Five spins coupled to three boson modes

X and Z are Pauli matrices, a string is a product of them, and a₁, a₂ and a₃ annihilate bosons. Enclose the lowest eigenvalue E₀ of
  (a) H = −Z₂Z₄ − 2Z₂Z₅ − 4X₁ − 3X₂ − X₃ − X₄ − 4X₅ + 4a₁†a₁ + (a₁ + a₁†)(Z₁ + Z₄) + 2a₂†a₂ + (a₂ + a₂†)(−Z₂ + Z₃ + Z₄) + a₃†a₃ + (a₃ + a₃†)(2Z₂ + 2Z₄ + 2Z₅)
  (b) H = Z₂Z₄ + Z₂Z₅ − X₁ − 2X₂ − 3X₃ − 3X₄ − 2X₅ + 2a₁†a₁ + (a₁ + a₁†)(Z₁ + Z₄) + 2a₂†a₂ + (a₂ + a₂†)(Z₂ + 2Z₃ − Z₄) + a₃†a₃ + (a₃ + a₃†)(−Z₂ + Z₄ + Z₅)
  (c) H = −Z₂Z₄ − Z₂Z₅ − 4X₁ − 2X₂ − 4X₃ − 4X₄ − X₅ + 4a₁†a₁ + (a₁ + a₁†)(Z₁ + 2Z₄) + 4a₂†a₂ + (a₂ + a₂†)(2Z₂ − Z₃ + Z₄) + 2a₃†a₃ + (a₃ + a₃†)(Z₂ + Z₄ + Z₅)

Bounds are rounded outwards (lower ones down, upper ones up). Percentages come from the rounded numbers as printed.

(a) A mode of frequency ω that couples to a spin operator Q has ωa†a + (a + a†)Q = ω(a + Q/ω)†(a + Q/ω) − Q²/ω. The first term is nonnegative, and is dropped. Here Q²/ω is
  (Z₁ + Z₄)²/4 = 1/2 + (1/2)Z₁Z₄, for a₁
  (−Z₂ + Z₃ + Z₄)²/2 = 3/2 − Z₂Z₃ − Z₂Z₄ + Z₃Z₄, for a₂
  (2Z₂ + 2Z₄ + 2Z₅)²/1 = 12 + 8Z₂Z₄ + 8Z₂Z₅ + 8Z₄Z₅, for a₃
so H ≥ −14 + K, with K = −8Z₂Z₄ − 10Z₂Z₅ − 4X₁ − 3X₂ − X₃ − X₄ − 4X₅ − (1/2)Z₁Z₄ + Z₂Z₃ − Z₃Z₄ − 8Z₄Z₅. On any set of mutually anticommuting strings P, Σ⟨P⟩² ≤ 1, because the operator Σ⟨P⟩P has the mean Σ⟨P⟩² and squares to that same number. These inequalities can be added with weights. The weighted sets
  1 × {X₃, Z₂Z₃}
  4 × {X₁, Z₁Z₄}
  8 × {Z₂Z₄, X₂}
  1 × {X₃, Z₃Z₄}
  2 × {Z₂Z₅, X₂}
  8 × {Z₂Z₅, X₅}
  3 × {X₄, Z₄Z₅}
  5 × {X₅, Z₄Z₅}
add up to 8⟨Z₂Z₄⟩² + 10⟨Z₂Z₅⟩² + 4⟨X₁⟩² + 10⟨X₂⟩² + 2⟨X₃⟩² + 3⟨X₄⟩² + 13⟨X₅⟩² + 4⟨Z₁Z₄⟩² + ⟨Z₂Z₃⟩² + ⟨Z₃Z₄⟩² + 8⟨Z₄Z₅⟩² ≤ 32. By Cauchy–Schwarz, with each squared coupling divided by its coefficient in that sum,
  ⟨K⟩² ≤ 32·(64/8 + 100/10 + 16/4 + 9/10 + 1/2 + 1/3 + 16/13 + (1/4)/4 + 1 + 1 + 64/8) = 218566/195,
so E₀ ≥ −47.4792.

For an upper bound, give the spins (⟨Z⟩, ⟨X⟩) = (0, 1), (−1, 0), (0, 1), (−1, 0), (−0.96, 0.28), so that ⟨Q⟩ is −1 for a₁, 0 for a₂ and −5.92 for a₃. A coherent state with a = −⟨Q⟩/ω adds −⟨Q⟩²/ω, and ⟨H⟩ = −(−1)·(−1) − 2·(−1)·(−0.96) − 4 − 1 − 4·0.28 − 0.25 − 35.0464 = −44.3364.

Hence −47.4792 ≤ E₀ ≤ −44.3364, a gap of 7.1% of the trial energy's depth below the mean over all spin states with no bosons (at 0).

(b) Here Q²/ω is
  (Z₁ + Z₄)²/2 = 1 + Z₁Z₄, for a₁
  (Z₂ + 2Z₃ − Z₄)²/2 = 3 + 2Z₂Z₃ − Z₂Z₄ − 2Z₃Z₄, for a₂
  (−Z₂ + Z₄ + Z₅)²/1 = 3 − 2Z₂Z₄ − 2Z₂Z₅ + 2Z₄Z₅, for a₃
so H ≥ −7 + K, with K = 4Z₂Z₄ + 3Z₂Z₅ − X₁ − 2X₂ − 3X₃ − 3X₄ − 2X₅ − Z₁Z₄ − 2Z₂Z₃ + 2Z₃Z₄ − 2Z₄Z₅. The weighted sets
  4 × {X₃, Z₂Z₃}
  2 × {X₁, Z₁Z₄}
  4 × {Z₂Z₄, X₂}
  4 × {Z₂Z₄, X₄}
  4 × {X₃, Z₃Z₄}
  1 × {Z₂Z₅, X₂}
  5 × {Z₂Z₅, X₅}
  4 × {X₄, Z₄Z₅}
add up to 8⟨Z₂Z₄⟩² + 6⟨Z₂Z₅⟩² + 2⟨X₁⟩² + 5⟨X₂⟩² + 8⟨X₃⟩² + 8⟨X₄⟩² + 5⟨X₅⟩² + 2⟨Z₁Z₄⟩² + 4⟨Z₂Z₃⟩² + 4⟨Z₃Z₄⟩² + 4⟨Z₄Z₅⟩² ≤ 28. By Cauchy–Schwarz,
  ⟨K⟩² ≤ 28·(16/8 + 9/6 + 1/2 + 4/5 + 9/8 + 9/8 + 4/5 + 1/2 + 4/4 + 4/4 + 4/4) = 1589/5,
so E₀ ≥ −24.8270.

For an upper bound, give the spins (⟨Z⟩, ⟨X⟩) = (0.8, 0.6), (−0.96, 0.28), (−0.96, 0.28), (0.96, 0.28), (0.96, 0.28), so that ⟨Q⟩ is 1.76 for a₁, −3.84 for a₂ and 2.88 for a₃. Then ⟨H⟩ = (−0.96)·0.96 + (−0.96)·0.96 − 0.6 − 2·0.28 − 3·0.28 − 3·0.28 − 2·0.28 − 0.5·3.0976 − 0.5·14.7456 − 8.2944 = −22.4592.

Hence −24.8270 ≤ E₀ ≤ −22.4592, a gap of 11% of the trial energy's depth below the mean over all spin states with no bosons (at 0).

(c) Here Q²/ω is
  (Z₁ + 2Z₄)²/4 = 5/4 + Z₁Z₄, for a₁
  (2Z₂ − Z₃ + Z₄)²/4 = 3/2 − Z₂Z₃ + Z₂Z₄ − (1/2)Z₃Z₄, for a₂
  (Z₂ + Z₄ + Z₅)²/2 = 3/2 + Z₂Z₄ + Z₂Z₅ + Z₄Z₅, for a₃
so H ≥ −17/4 + K, with K = −3Z₂Z₄ − 2Z₂Z₅ − 4X₁ − 2X₂ − 4X₃ − 4X₄ − X₅ − Z₁Z₄ + Z₂Z₃ + (1/2)Z₃Z₄ − Z₄Z₅. The weighted sets
  4 × {X₃, Z₂Z₃}
  6 × {X₁, Z₁Z₄}
  1 × {Z₂Z₄, X₂}
  6 × {Z₂Z₄, X₄}
  2 × {X₃, Z₃Z₄}
  3 × {Z₂Z₅, X₂}
  2 × {Z₂Z₅, X₅}
  2 × {X₄, Z₄Z₅}
add up to 7⟨Z₂Z₄⟩² + 5⟨Z₂Z₅⟩² + 6⟨X₁⟩² + 4⟨X₂⟩² + 6⟨X₃⟩² + 8⟨X₄⟩² + 2⟨X₅⟩² + 6⟨Z₁Z₄⟩² + 4⟨Z₂Z₃⟩² + 2⟨Z₃Z₄⟩² + 2⟨Z₄Z₅⟩² ≤ 26. By Cauchy–Schwarz,
  ⟨K⟩² ≤ 26·(9/7 + 4/5 + 16/6 + 4/4 + 16/6 + 16/8 + 1/2 + 1/6 + 1/4 + (1/4)/2 + 1/2) = 43537/140,
so E₀ ≥ −21.8846.

For an upper bound, give the spins (⟨Z⟩, ⟨X⟩) = (−0.28, 0.96), (−0.96, 0.28), (0.28, 0.96), (−0.8, 0.6), (−0.96, 0.28), so that ⟨Q⟩ is −1.88 for a₁, −3 for a₂ and −2.72 for a₃. Then ⟨H⟩ = −(−0.96)·(−0.8) − (−0.96)·(−0.96) − 4·0.96 − 2·0.28 − 4·0.96 − 4·0.6 − 0.28 − 0.25·3.5344 − 0.25·9 − 0.5·7.3984 = −19.4424.

Hence −21.8846 ≤ E₀ ≤ −19.4424, a gap of 13% of the trial energy's depth below the mean over all spin states with no bosons (at 0).